The ground-state spin of Cr₈ as a pair of butterflies linked at the bodies

All 8 sites are Cr³⁺ (s = 3/2). H = Σ J Sᵢ·Sⱼ over 12 bonds (model values, cm⁻¹):
J = 6 on 1–2, 1–3, 1–4, 1–5, 2–3, 2–4, 2–6, 5–6, 5–7, 5–8, 6–7, 6–8
Without diagonalizing, which total spin from 0 to 12 has the least energy E(S)? M is the total Sᶻ.

Bounds are rounded outwards (lower ones down, upper ones up). Differences and the percentage come from the printed bounds.

Lieb–Mattis fails on the loop 1–2–3–1, with its 3 antiferromagnetic bonds. A best collinear state turns 3, 4, 5, 6 down and frustrates 1–2, 5–6, for an energy −162 + 2×27 = −108 and |M| = 0.

S(A) sums the spins on the sites A, and a ⊗ b → c gives the sizes of two spins and of their sum. In a coupled state Sᵢ acts as gᵢS(A) (projection theorem), with g = 1 at first. Joining A to B adds the energy K times the product S(A)·S(B), where K = Σ J gᵢgⱼ over the bonds between them:
  Align S(1,7,8) to 9/2: g = 1/3.
  Align S(3,4,6) to 9/2: g = 1/3.
  S(1,7,8) with S₅, 9/2 ⊗ 3/2 → 3: product (12 − 24.75 − 3.75)/2 = −8.25, K = 3×6×(1/3) = 6, energy −49.5; g scales by (24.75 − 8.25)/12 = 11/8 and −3/8.
  S(1,5,7,8) with S₂, 3 ⊗ 3/2 → 9/2: product (24.75 − 12 − 3.75)/2 = 4.5, K = 6×(11/24) = 2.75, energy 12.375; g scales by (12 + 4.5)/24.75 = 2/3 and 1/3.
  S(1,2,5,7,8) with S(3,4,6), 9/2 ⊗ 9/2 → 0: product (0 − 24.75 − 24.75)/2 = −24.75, K = 4×6×(11/36)×(1/3) + 3×6×(1/3)×(1/3) + 6×(−1/4)×(1/3) = 71/18, energy −97.625.
So min E ≤ −49.5 + 12.375 − 97.625 = −134.75, with S = 0. A matrix-product state certifies E(0) ≤ −139.48. Any sector with a lower bound above that is out.

Split H − 19.5M into solvable pieces, whose minima add up to a lower bound. M′ is a piece's own M:
  6 S₁·S₅ − 3M′ is least at 3/2 ⊗ 3/2 → 0: 6×(−3.75) − 3×0 = −22.5; likewise S₂·S₆
  3 S₁·S(3,4) − 7.5M′ is least at 3/2 ⊗ 3 → 3/2: 3×(−6) − 7.5×(3/2) = −29.25; likewise S₂·S(3,4), S₅·S(7,8) and S₆·S(7,8)
  1.5 S(1,2,3)² − 4.5M′ is least at spin 1/2: 1.5×0.75 − 4.5×(1/2) = −1.125; likewise S(1,2,4)², S(5,6,7)² and S(5,6,8)²
Bonds in several pieces get their full J: 2×3 = 6 on 1–2, 1–3 (and bonds equivalent by symmetry). The pieces' fields total 7.5 + 2×4.5 + 3 = 19.5 on 1, 2, 5, 6; 2×7.5 + 4.5 = 19.5 on 3, 4, 7, 8. Subtract the squares' s(s+1) terms, 67.5. The sum is −2×22.5 − 4×29.25 − 4×1.125 − 67.5 = −234, so at M = S, E(S) ≥ −234 + 19.5S. That reaches −139.48 at S ≈ 4.85, and excludes S ≥ 5.

A moment bound minimizes ⟨H⟩ requiring only ⟨O†O⟩ ≥ 0 for spin polynomials O of a given degree (at degree 3, scalars and vectors on connected sites), and that S² acts as S(S+1) in the moments used. Optimality adds two facts about a sector's lowest state: ⟨[H, Sᵢ·Sⱼ×Sₖ]⟩ = 0, and ⟨[O, [H, O]]⟩ ≥ 0 for O = Σ c Sᵢ·Sⱼ. Certified bounds on E(S) (costs are for S = 0), with a dash where one wasn't run:
S | multiplets | degree 1 (7 moments, <0.1 s) ≥ | degree 2 (67, <0.1 s) ≥ | + optimality (67, <0.1 s) ≥ | + degree 3 (258, 0.7 s) ≥ | trial ≤
0 | 364 | −180.01 | −140.10 | −139.96 | −139.50 | −139.48
1 | 1000 | −177.01 | −137.69 | −137.46 | −136.80 | −136.69
2 | 1400 | −171.01 | −132.46 | – | – | –
3 | 1505 | −162.01 | −124.01 | – | – | –
4 | 1351 | −150.01 | −112.14 | – | – | –
The spins not listed are already excluded.

Degree 1 removes none; degree 2 removes S = 1 to 4. E(0) is enclosed to 0.02 cm⁻¹ (0.014% of 139.48). So the ground state has S = 0, as the collinear state suggests. The lowest level of another spin lies between −136.8 + 139.48 = 2.68 and −136.69 + 139.5 = 2.81 cm⁻¹ higher.

Uncertified, symmetrized ⟨Sᵢ·Sⱼ⟩ at S = 0 in the last relaxation (trial state in brackets), for one bond of each symmetry class: 1.76 (1.76) on 1–2, −2.68 (−2.68) on 1–3, −2.65 (−2.65) on 1–5.